Where the heavier nuclei go in LiH₅⁷⁺ as a piece of the square lattice

Sites 1–6 are fixed in the xy plane at (0,1), (1,0), (1,1), (1,2), (2,2) and (3,2), in units of 0.9. Arrangement I has Li on 1; II has Li on 2; III has Li on 3; IV has Li on 4; V has Li on 5; VI has Li on 6. The other sites hold protons. An electron in ℝ³ has H = −½Δ − Σ Zᵢ/rᵢ in atomic units, Zᵢ being the 6 charges and rᵢ its distances to them. How do I, II, III, IV, V and VI rank by the ground energy E, and by E + U with the nuclear repulsion U?

Bounds are rounded outwards (lower ones down, upper ones up). Differences and the percentage come from the printed bounds.

First, each one's point group, its repulsion, and the upper bound from an atomic orbital exp(−Zᵢrᵢ) on the best site:
I (Cs): U = 7/0.9 + 7/√1.62 + 2/1.8 + 5/√4.05 + 1/√6.48 + 3/√8.1 is in [18.32005, 18.32006]. Site 1 feels the potential 1/0.9 + 2/1.27 + 1/2.01 + 1/2.85 ≈ 3.53, and gives E ≤ −8.00.
II (Cs): U = 7/0.9 + 5/√1.62 + 4/1.8 + 5/√4.05 + 3/√6.48 + 1/√8.1 is in [17.94276, 17.94277]. Site 2 feels the potential 1/0.9 + 1/1.27 + 1/1.8 + 1/2.01 + 1/2.55 ≈ 3.34, and gives E ≤ −7.82.
III (Cs): U = 11/0.9 + 5/√1.62 + 2/1.8 + 5/√4.05 + 1/√6.48 + 1/√8.1 is in [20.49042, 20.49043]. Site 3 feels the potential 3/0.9 + 1/1.27 + 1/2.01 ≈ 4.62, and gives E ≤ −9.05.
IV (Cs): U = 9/0.9 + 5/√1.62 + 6/1.8 + 3/√4.05 + 1/√6.48 + 1/√8.1 is in [19.49661, 19.49662]. Site 4 feels the potential 2/0.9 + 1/1.27 + 2/1.8 ≈ 4.12, and gives E ≤ −8.57.
V (Cs): U = 9/0.9 + 5/√1.62 + 2/1.8 + 7/√4.05 + 1/√6.48 + 1/√8.1 is in [19.26201, 19.26202]. Site 5 feels the potential 2/0.9 + 1/1.27 + 2/2.01 ≈ 4.00, and gives E ≤ −8.46.
VI (Cs): U = 7/0.9 + 3/√1.62 + 4/1.8 + 5/√4.05 + 3/√6.48 + 3/√8.1 is in [17.07414, 17.07415]. Site 6 feels the potential 1/0.9 + 1/1.8 + 1/2.01 + 1/2.55 + 1/2.85 ≈ 2.91, and gives E ≤ −7.38.

By Lieb's monotonicity theorem, E can't fall if none of the 15 distances shrinks. No matching of equal nuclei does that for any two of I, II, III, IV, V and VI.

Write E = −k²/2. Relative to −½Δ + k²/2, each k/rᵢ has the eigenvalue 1/n on the nth shell of Sturmians (hydrogen orbitals with exponent k) about its site. Raising these to 1/(N+1) past shell N can only strengthen the attraction, and dropping them only weaken it, so finite matrices enclose E (Birman–Schwinger). The table has these enclosures, and how many of the 15 pairs they order.
N | I | II | III | IV | V | VI | by E | by E+U | time
2 | [−11.1, −5.8] | [−11.0, −5.6] | [−11.2, −6.5] | [−11.1, −6.1] | [−11.1, −6.0] | [−11.0, −5.3] | 0 | 0 | 0.1 s
4 | [−8.88, −7.30] | [−8.73, −7.02] | [−9.52, −8.36] | [−9.18, −7.87] | [−9.10, −7.62] | [−8.52, −6.38] | 0 | 2 | 0.2 s
6 | [−8.44, −7.79] | [−8.25, −7.60] | [−9.25, −8.85] | [−8.87, −8.45] | [−8.73, −8.22] | [−7.88, −7.00] | 8 | 11 | 0.5 s
8 | [−8.31, −8.00] | [−8.12, −7.81] | [−9.18, −8.99] | [−8.79, −8.59] | [−8.63, −8.39] | [−7.69, −7.27] | 13 | 13 | 2.2 s
10 | [−8.26, −8.09] | [−8.07, −7.89] | [−9.145, −9.048] | [−8.76, −8.64] | [−8.59, −8.45] | [−7.62, −7.38] | 15 | 14 | 6.3 s

N = 10 leaves open IV/V in E + U. The ground state is invariant under its point group, and the same shells give a floor ρ under the second invariant level. So an invariant Gaussian trial function with variance σ² has Temple's E ≥ ⟨H⟩ − σ²/(ρ − ⟨H⟩).
IV: 492 functions (17 s) give E ≤ ⟨H⟩ ≤ −8.711968 and σ² ≤ 0.000444; with ρ = −5.61, E(IV) ≥ −8.711968 − 0.000444/3.101968 ≥ −8.71212.
V: 492 functions (17 s) give E ≤ ⟨H⟩ ≤ −8.538806 and σ² ≤ 0.000496; with ρ = −5.85, E(V) ≥ −8.538806 − 0.000496/2.688806 ≥ −8.53900.

With the best bounds above, the differences in E are IV − III in [0.337, 0.434], V − IV in [0.17296, 0.17332], I − V in [0.27, 0.45], II − I in [0.02, 0.37] and VI − II in [0.27, 0.69]. So III < IV < V < I < II < VI. The widest enclosure is 17% of the least difference between III and VI, 1.43. The differences in E + U are II − VI in [0.17, 0.60], I − II in [0.00, 0.36], V − I in [0.49, 0.67], IV − V in [0.06127, 0.06165] and III − IV in [0.560, 0.656]. So VI < II < I < V < IV < III.